Weighted clusters for the spin-1 XY model with single-ion anisotropy on the hyperhoneycomb lattice, J = (1, 1), Δ = 0, D = −0.5

Spins 1 sit on the infinite hyperhoneycomb lattice (the three-coordinated net (10,3)-b). Its 3D cell has four sites (A1 to A4), and A2(0,1,0) is A2 shifted by (0,1,0) cells. Each cell's six bonds form two symmetry classes:
class 1, J₁ = 1: A1–A4, A2–A3 (making dimers)
class 2, J₂ = 1: A1–A2, A1–A2(0,1,0), A3–A4(0,0,−1), A3–A4(1,0,−1) (making chains)
H = Σ J (SˣᵢSˣⱼ + SʸᵢSʸⱼ + Δ SᶻᵢSᶻⱼ) + D Σ (Sᶻᵢ)² counts each bond once, with Δ = 0, D = −0.5 and ħ = 1. Bound the ground-state energy per site, e.

Bounds are rounded outwards (lower ones down, upper ones up), and the levels in the term-by-term sum down. Unless stated otherwise, gaps and percentages come from the printed numbers.

Let t₁, t₂ be the means of ⟨SˣSˣ + SʸSʸ⟩ over each class, z₁, z₂ those of ⟨SᶻSᶻ⟩ over each class and q that of ⟨(Sᶻ)²⟩ over the sites. Then e = 0.5 t₁ + t₂ − 0.5 q. One bond splits by its total Sᶻ, with levels ±√2, 0, −1, 1, 0. (Sᶻ)² is 0 or 1. Term by term, e ≥ −(3/2) × 1.4143 − 0.5 > −2.6215.

Any state bounds e from above. These repeat a unit along the given cell vectors, perhaps with commuting or disjoint gates on top, so that interval arithmetic can evaluate them on the infinite lattice.
optimized unit | repeated by | e ≤
four unentangled spins | (1,0,0) (0,1,0) (0,0,1) | −1.7604
one 10-site and one 6-site cluster | (2,1,−1) (1,−1,0) (0,1,1) | −1.8078
one 10-site and one 6-site cluster joined by two 3-site and five 2-site gates | (2,1,−2) (1,1,0) (1,−1,0) | −1.8382

For Anderson's cluster bound, spread one cell's total couplings, 2 for t₁, 4 for t₂, 0 for z₁, 0 for z₂ and −2 for q, over the matching terms in a cluster, to make an operator W. Averaged over its symmetry copies, ⟨W⟩ = 4e in the ground state, so e ≥ λ/4 for its lowest eigenvalue λ. The weights can be tuned, and other terms added with weights that cancel over equivalent places, since neither changes that average. These are five of 17 clusters tried with tuned weights, each the best trade-off of bound and simplicity in its size range, except IV, picked as a weaker contrast:
I, A1 with its three neighbours: A1, A4, A2, A2(0,1,0)
II, a class-2 bond with three of its four neighbours: A1, A2, A3, A4, A1(0,−1,0)
III, a class-2 bond with its four neighbours and one further site: A1, A2, A3, A4, A1(0,−1,0), A2(0,1,0), A3(0,1,0)
IV, A1 with two of its three neighbours and four further sites: A1, A2, A2(0,1,0), A1(0,1,0), A1(0,−1,0), A4(0,1,0), A4(0,−1,0)
V, A1 with its three neighbours and four further sites: A1, A4, A2, A2(0,1,0), A3, A3(0,1,0), A1(0,1,0), A1(0,−1,0)

The table has certified lower bounds on e, with the number of free weights in brackets. The gap is from a row's best bound to the best trial state's energy, relative to 1.5049, that state's depth below the infinite-temperature energy −1/3.
cluster | sites | bonds by class | equal weights | tuned weights | added pair terms | added three-site terms | gap | seconds
I | 4 | 1+2 | −1.9712 | −1.9706 (2) | none free | none free | 8.8% | 0.3
II | 5 | 2+2 | −1.9551 | −1.9427 (8) | −1.9279 (16) | −1.9270 (41) | 5.9% | 0.8
III | 7 | 3+3 | −1.9250 | −1.9074 (14) | −1.8959 (42) | −1.8956 (176) | 3.8% | 45
IV | 7 | 2+4 | −1.9766 | −1.9747 (5) | −1.9743 (9) | −1.9734 (23) | 9.0% | 1
V | 8 | 3+4 | −1.9142 | −1.8965 (8) | −1.8906 (22) | not run | 3.5% | 4
On V, tuned weights close 23% of the gap from −1.9142 and added pair terms 7.8%. The 5 sites of II beat the 7 of IV by 0.0464.

Number the sites of V from 1 to 8. Each row's terms share its weight evenly.
for | terms | equal weight | mean in a ground state of that W | tuned weight
t₁ | 1–2 | 2/3 | −1.114 | 0.8
t₁ | 3–5, 4–6 | 4/3 | −1.097 | 1.2
t₂ | 1–3, 1–4 | 2 | −1.037 | 3.7
t₂ | 3–8, 4–7 | 2 | −1.161 | 0.3
z₁ | 1–2 | 0 | −0.167 | 0.1
z₁ | 3–5, 4–6 | 0 | −0.147 | −0.1
z₂ | 1–3, 1–4 | 0 | −0.114 | −0.9
z₂ | 3–8, 4–7 | 0 | −0.209 | 0.9
q | 1 | −0.25 | 0.516 | −0.7
q | 2 | −0.25 | 0.546 | −0.2
q | 3, 4 | −0.5 | 0.521 | −0.7
q | 5, 6 | −0.5 | 0.540 | −0.4
q | 7, 8 | −0.5 | 0.518 | 0
Equal weights let t₂ be −1.161 on 3–8 but −1.037 on the equivalent 1–3. Tuning gives these two terms the weights 0.15 and 1.9, and both means become −1.089 in a mixture of the tuned W's lowest states. For total Sᶻ = 0, 1, 2, 3, 4, W's lowest levels are −7.5864, −7.5644, −7.4891, −7.3271, −7.0103, and no other sector goes below the least of them. With these rounded weights, interval Cholesky factorization proves W ≥ −7.5865, so e ≥ −1.8967. The table's −1.8965 comes from a separate certificate, with the weights tuned to seven decimals.

That optimum still tells apart operators that the lattice makes equivalent. Added terms equalize the sets (a), (b) and (c) in turn, each the best of up to four tried, using four of the 14 further free weights.
set | added terms | mean just before its turn | weight
(a) | SˣSˣ + SʸSʸ on 1–5, 1–6 | 1.003 | 0
(a) | SˣSˣ + SʸSʸ on 2–3, 2–4 | 1.022 | −0.9
(a) | SˣSˣ + SʸSʸ on 5–8, 6–7 | 1.068 | 0.9
(b) | Sᶻ₂Sᶻ₇, Sᶻ₂Sᶻ₈ | −0.078 | −0.5
(b) | Sᶻ₃Sᶻ₆, Sᶻ₄Sᶻ₅ | −0.029 | 0.5
(c) | Sᶻ₁Sᶻ₇, Sᶻ₁Sᶻ₈ | −0.021 | −0.6
(c) | Sᶻ₃Sᶻ₄ | −0.011 | 0.6
The 13 earlier weights are now −0.4, 2.4, 1.4, 2.6, 0.6, −0.6, 0.9, −0.9, 0, 0, −0.8, −0.5, −0.7. With this rounding, W ≥ −7.5662, so e ≥ −1.8916, a gain of 0.0051. With unrounded weights, the three steps bring 58%, 30% and 12% of the gain. The table's −1.8906 comes from a separate certificate, with all 22 free weights tuned to seven decimals.

The best lower bound is the table's entry for V with added pair terms, whose certificate isn't printed. So −1.8906 ≤ e ≤ −1.8382, which is 0.0778 to 0.1302 below the unentangled state's −1.7604. Diagonalizing 8 sites with periods (1,1,0) (1,0,−1) (1,−1,0) gives an uncertified −1.8910, which the lower bound rules out for the infinite lattice.
uncertified mean | optimum of cluster V | best trial state | difference × coefficient in e
t₁ | −1.0880 | −1.0464 | 0.0208
t₂ | −1.0841 | −1.0489 | 0.0352
z₁ | −0.1355 | −0.1134 | 0.0000
z₂ | −0.1379 | −0.1143 | 0.0000
q | 0.5250 | 0.5324 | −0.0037
The last column adds up to 0.0523, which differs from cluster V's gap of 0.0524 owing to rounding.

Retuning cluster III, without added terms, at other values of D gives these bounds, beside some of its uncertified means:
D | e ≥ | q
−1.1 | −2.2367 | 0.57
−0.9 | −2.1235 | 0.56
−0.7 | −2.0138 | 0.54
−0.3 | −1.8044 | 0.51
−0.1 | −1.7048 | 0.49
0.3 | −1.5157 | 0.46
Used as a trial state at another D, the original ground state has energy e + (q)(D + 0.5), which can't be below that row's bound. Since e ≤ −1.8382, D = 0.3 gives q ≥ (−1.5157 + 1.8382)/0.8 ≥ 0.403 and D = −1.1 gives q ≤ (−2.2367 + 1.8382)/(−0.6) ≤ 0.665.